Envelope bounds from Coulomb and oscillator tangents

(a) A particle in three dimensions has H = −∇² + V with V = r + √(r² + 4)/2 (ħ²/2m = 1). E(n, ℓ) is the level with n radial nodes and angular momentum ℓ. Enclose E(0, 8), E(1, 5) and E(2, 1).
(b) As in (a), with V = r + √(r² + 4).
(c) As in (a), with V = r + 8√(r² + 4).

Bounds are rounded outwards (lower ones down, upper ones up). Percentage gaps come from the rounded numbers as printed.

(a) Here V′ = 1 + r/(2√(r² + 4)), and
  (r²V′)′ = r²(r² + 6)/(r² + 4)^(3/2) + 2r ≥ 0
  (V′/r)′ = −r/(2(r² + 4)^(3/2)) − 1/r² ≤ 0
So V is convex in −1/r and concave in r². It lies above each tangent A − Z/r, with levels A − Z²/(2n + 2ℓ + 2)², and below each tangent B + ω²r², with levels B + ω(4n + 2ℓ + 3).

E(0, 8). The best Coulomb contact solves r³V′ = 162, near r = 4.80. At r = 19/4, Z = r²V′ = 361/16 + 6859√17/2720 and A = V + rV′ = 19/2 + 393√17/340, so E ≥ 19/2 + 393√17/340 − (361/288 + 6859√17/48960)² > 10.91. For the oscillator r³V′ = 361/2 near 4.98. At r = 5, ω² = V′/(2r) = 1/10 + √29/116 and B = V − rV′/2 = 5/2 + 33√29/116, so E ≤ 5/2 + 33√29/116 + 19√(1/10 + √29/116) < 11.31.

E(1, 5). The best Coulomb contact solves r³V′ = 98, near r = 4.07. At r = 4, Z = r²V′ = 16 + 16√5/5 and A = V + rV′ = 8 + 9√5/5, so E ≥ 8 + 9√5/5 − (8/7 + 8√5/35)² > 9.28. For the oscillator r³V′ = 289/2 near 4.63. At r = 5, ω² = V′/(2r) = 1/10 + √29/116 and B = V − rV′/2 = 5/2 + 33√29/116, so E ≤ 5/2 + 33√29/116 + 17√(1/10 + √29/116) < 10.54.

E(2, 1). The best Coulomb contact solves r³V′ = 32, near r = 2.83. At r = 3, Z = r²V′ = 9 + 27√13/26 and A = V + rV′ = 6 + 11√13/13, so E ≥ 6 + 11√13/13 − (9/8 + 27√13/208)² > 6.51. For the oscillator r³V′ = 169/2 near 3.88. At r = 4, ω² = V′/(2r) = 1/8 + √5/40 and B = V − rV′/2 = 2 + 3√5/5, so E ≤ 2 + 3√5/5 + 13√(1/8 + √5/40) < 8.88.

The bounds, and their gap as a share of the state's kinetic energy, are
level | lower | upper | numerical (uncertified) | kinetic energy (uncertified) | gap
E(0, 8) | 10.91 | 11.31 | 11.206 | 3.61 | 11%
E(1, 5) | 9.28 | 10.54 | 10.241 | 3.27 | 39%
E(2, 1) | 6.51 | 8.88 | 8.441 | 2.64 | 90%

(b) Here V′ = 1 + r/√(r² + 4), and
  (r²V′)′ = 2r²(r² + 6)/(r² + 4)^(3/2) + 2r ≥ 0
  (V′/r)′ = −r/(r² + 4)^(3/2) − 1/r² ≤ 0
So V is convex in −1/r and concave in r².

E(0, 8). The best Coulomb contact solves r³V′ = 162, near r = 4.39. At r = 9/2, Z = r²V′ = 81/4 + 729√97/388 and A = V + rV′ = 9 + 89√97/97, so E ≥ 9 + 89√97/97 − (9/8 + 81√97/776)² > 13.40. For the oscillator r³V′ = 361/2 near 4.55. At r = 9/2, ω² = V′/(2r) = 1/9 + √97/97 and B = V − rV′/2 = 9/4 + 113√97/388, so E ≤ 9/4 + 113√97/388 + 19√(1/9 + √97/97) < 13.88.

E(1, 5). The best Coulomb contact solves r³V′ = 98, near r = 3.73. At r = 11/3, Z = r²V′ = 121/9 + 1331√157/1413 and A = V + rV′ = 22/3 + 278√157/471, so E ≥ 22/3 + 278√157/471 − (121/126 + 1331√157/19782)² > 11.47. For the oscillator r³V′ = 289/2 near 4.23. At r = 4, ω² = V′/(2r) = 1/8 + √5/20 and B = V − rV′/2 = 2 + 6√5/5, so E ≤ 2 + 6√5/5 + 17√(1/8 + √5/20) < 12.96.

E(2, 1). The best Coulomb contact solves r³V′ = 32, near r = 2.61. At r = 5/2, Z = r²V′ = 25/4 + 125√41/164 and A = V + rV′ = 5 + 33√41/41, so E ≥ 5 + 33√41/41 − (25/32 + 125√41/1312)² > 8.21. For the oscillator r³V′ = 169/2 near 3.56. At r = 7/2, ω² = V′/(2r) = 1/7 + √65/65 and B = V − rV′/2 = 7/4 + 81√65/260, so E ≤ 7/4 + 81√65/260 + 13√(1/7 + √65/65) < 10.98.

The bounds, and their gap as a share of the state's kinetic energy, are
level | lower | upper | numerical (uncertified) | kinetic energy (uncertified) | gap
E(0, 8) | 13.40 | 13.88 | 13.768 | 4.31 | 11%
E(1, 5) | 11.47 | 12.96 | 12.628 | 3.90 | 38%
E(2, 1) | 8.21 | 10.98 | 10.508 | 3.14 | 88%

(c) Here V′ = 1 + 8r/√(r² + 4), and
  (r²V′)′ = 16r²(r² + 6)/(r² + 4)^(3/2) + 2r ≥ 0
  (V′/r)′ = −8r/(r² + 4)^(3/2) − 1/r² ≤ 0
So V is convex in −1/r and concave in r².

E(0, 8). The best Coulomb contact solves r³V′ = 162, near r = 2.79. At r = 11/4, Z = r²V′ = 121/16 + 1331√185/370 and A = V + rV′ = 11/2 + 612√185/185, so E ≥ 11/2 + 612√185/185 − (121/288 + 1331√185/6660)² > 40.64. For the oscillator r³V′ = 361/2 near 2.88. At r = 3, ω² = V′/(2r) = 1/6 + 4√13/13 and B = V − rV′/2 = 3/2 + 68√13/13, so E ≤ 3/2 + 68√13/13 + 19√(1/6 + 4√13/13) < 41.83.

E(1, 5). The best Coulomb contact solves r³V′ = 98, near r = 2.39. At r = 5/2, Z = r²V′ = 25/4 + 250√41/41 and A = V + rV′ = 5 + 264√41/41, so E ≥ 5 + 264√41/41 − (25/56 + 125√41/287)² > 35.76. For the oscillator r³V′ = 289/2 near 2.69. At r = 5/2, ω² = V′/(2r) = 1/5 + 8√41/41 and B = V − rV′/2 = 5/4 + 114√41/41, so E ≤ 5/4 + 114√41/41 + 17√(1/5 + 8√41/41) < 39.53.

E(2, 1). The best Coulomb contact solves r³V′ = 32, near r = 1.73. At r = 5/3, Z = r²V′ = 25/9 + 1000√61/549 and A = V + rV′ = 10/3 + 688√61/183, so E ≥ 10/3 + 688√61/183 − (25/72 + 125√61/549)² > 28.17. For the oscillator r³V′ = 169/2 near 2.29. At r = 5/2, ω² = V′/(2r) = 1/5 + 8√41/41 and B = V − rV′/2 = 5/4 + 114√41/41, so E ≤ 5/4 + 114√41/41 + 13√(1/5 + 8√41/41) < 34.71.

The bounds, and their gap as a share of the state's kinetic energy, are
level | lower | upper | numerical (uncertified) | kinetic energy (uncertified) | gap
E(0, 8) | 40.64 | 41.83 | 41.600 | 10.8 | 11%
E(1, 5) | 35.76 | 39.53 | 38.929 | 9.66 | 39%
E(2, 1) | 28.17 | 34.71 | 33.961 | 7.62 | 86%